Low levels of the cut-off Coulomb potential, bounded by tangent power laws

In the continuum in three dimensions, H = −½∇² + V(r) in atomic units, with V(r) = −1/(r + 2). A level (n,ℓ) has n radial nodes and angular momentum ℓ. Bound (0,0), (0,1), (0,2), (0,3), (2,0), (0,4), (2,1), (1,3) and (3,0), with errors relative to each level's binding energy.

Bounds are rounded outwards (lower ones down, upper ones up). Errors and gaps come from the printed numbers.

Here V′ = 1/(2 + r)² is positive, and V″ = −2/(2 + r)³. If V is a convex function of h(r), each tangent c + a h lies below V and bounds every level from below, by min–max. Concavity gives upper bounds. Any contact radius t is valid. The tables round the best t, and give the tangent's a and c, the level in the potential a h, and the bound that results. Errors are measured from the middle of the node count's intervals, in the last table.

For h = −1/r, rV″ + 2V′ = 4/(2 + r)³ is positive, so V is convex in h. Then a = t²/(2 + t)² and c = −2/(2 + t)². The Coulomb levels give E ≥ c − 0.5a²/N², with N = n + ℓ + 1. This is best where t³V′ = t³/(2 + t)² equals N².
level | N | t | a | c | level of a h | lower | error
(0,0) | 1 | 2.9 | 0.35027 | −0.0833 | −0.0613 | −0.145 | 16%
(0,1) | 2 | 6.7 | 0.5931 | −0.02642 | −0.04397 | −0.0704 | 7.1%
(0,2) | 3 | 12.2 | 0.7381 | −0.00992 | −0.03027 | −0.0402 | 3.6%
(0,3) | 4 | 19.5 | 0.82261 | −0.004327 | −0.021146 | −0.02548 | 2.0%
(2,0) | 3 | 12.2 | 0.7381 | −0.00992 | −0.03027 | −0.0402 | 31%
(0,4) | 5 | 29 | 0.87513 | −0.002081 | −0.015317 | −0.01740 | 1.2%
(2,1) | 4 | 19.5 | 0.8226 | −0.00433 | −0.02115 | −0.0255 | 16%
(1,3) | 5 | 29 | 0.87513 | −0.002081 | −0.015317 | −0.01740 | 4.3%
(3,0) | 4 | 19.5 | 0.8226 | −0.00433 | −0.02115 | −0.0255 | 30%

For h = r², rV″ − V′ = −(2 + 3r)/(2 + r)³ is negative, so V is concave in h. Then a = 0.5/(t(2 + t)²) and c = −0.5(4 + 3t)/(2 + t)². The oscillator gives E ≤ c + M√(0.5a), with M = 4n + 2ℓ + 3. This is best where t³V′ = t³/(2 + t)² equals 0.25M².
level | M | t | a | c | level of a h | upper | error
(0,0) | 3 | 4.6 | 0.002495 | −0.2043 | 0.1060 | −0.098 | 22%
(0,1) | 5 | 9.2 | 0.00043326 | −0.12596 | 0.07359 | −0.0523 | 20%
(0,2) | 7 | 15.6 | 0.00010347 | −0.08200 | 0.05035 | −0.0316 | 19%
(0,3) | 9 | 24 | 0.00003082 | −0.05621 | 0.03533 | −0.0208 | 17%
(2,0) | 11 | 34 | 0.000011347 | −0.040895 | 0.026201 | −0.0146 | 52%
(0,4) | 11 | 34 | 0.000011347 | −0.040895 | 0.026201 | −0.0146 | 15%
(2,1) | 13 | 46 | 4.718×10⁻⁶ | −0.03082 | 0.01997 | −0.0108 | 51%
(1,3) | 13 | 46 | 4.718×10⁻⁶ | −0.03082 | 0.01997 | −0.0108 | 35%
(3,0) | 15 | 60 | 2.168×10⁻⁶ | −0.02393 | 0.01562 | −0.0083 | 58%

For h = r, V″ = −2/(2 + r)³ is negative, so V is concave in h. Then a = 1/(2 + t)² and c = −2(1 + t)/(2 + t)². By scaling, E ≤ c + 0.5ε(2a)^(2/3), where ε is a node-count bound for −∇² + r.
level | ε | t | a | c | level of a h | upper | error
(0,0) | 2.3382 | 4.2 | 0.02601 | −0.2706 | 0.1629 | −0.107 | 14%
(0,1) | 3.3613 | 8.6 | 0.00889996 | −0.17088 | 0.11457 | −0.0563 | 14%
(0,2) | 4.2482 | 14.7 | 0.0035856 | −0.112589 | 0.078990 | −0.0335 | 14%
(0,3) | 5.051 | 23 | 0.001600 | −0.07680 | 0.05484 | −0.0219 | 12%
(2,0) | 5.5206 | 29 | 0.00104058 | −0.06243 | 0.04499 | −0.0174 | 43%
(0,4) | 5.7945 | 32 | 0.00086505 | −0.05709 | 0.04175 | −0.0153 | 11%
(2,1) | 6.2077 | 39 | 0.0005949 | −0.04759 | 0.03485 | −0.0127 | 42%
(1,3) | 6.3322 | 41 | 0.0005408 | −0.04543 | 0.03336 | −0.0120 | 28%
(3,0) | 6.7868 | 50 | 0.0003698 | −0.03772 | 0.02775 | −0.0099 | 50%

A validated node count gives the true levels. They are shown with the gap between the best bounds above, the uncertified mean radius, and the local power 1 + rV″/V′ there:
level | E between | envelope gap | ⟨r⟩ | power
(0,0) | −0.1251 and −0.1249 | 30% | 4.29 | −0.36
(0,1) | −0.06574 and −0.06573 | 21% | 8.53 | −0.62
(0,2) | −0.03879 and −0.03878 | 17% | 14.4 | −0.76
(0,3) | −0.024973 and −0.024972 | 14% | 22.1 | −0.83
(2,0) | −0.03065 and −0.03064 | 74% | 22.6 | −0.84
(0,4) | −0.017193 and −0.017192 | 12% | 31.6 | −0.88
(2,1) | −0.02199 and −0.02198 | 58% | 31.2 | −0.88
(1,3) | −0.016679 and −0.016678 | 32% | 37.0 | −0.90
(3,0) | −0.01966 and −0.01965 | 79% | 36.3 | −0.90

Of the eight steps between these levels in order of energy, the envelopes prove (0,0) < (0,1) and (0,1) < (0,2). Convexity in −1/r itself (Baumgartner–Grosse–Martin) puts (1,3) above (0,4) and (3,0) above (2,1), in fact by 0.00051 and 0.0023. Concavity in r² puts (2,1) below (1,3), in fact by 0.0053.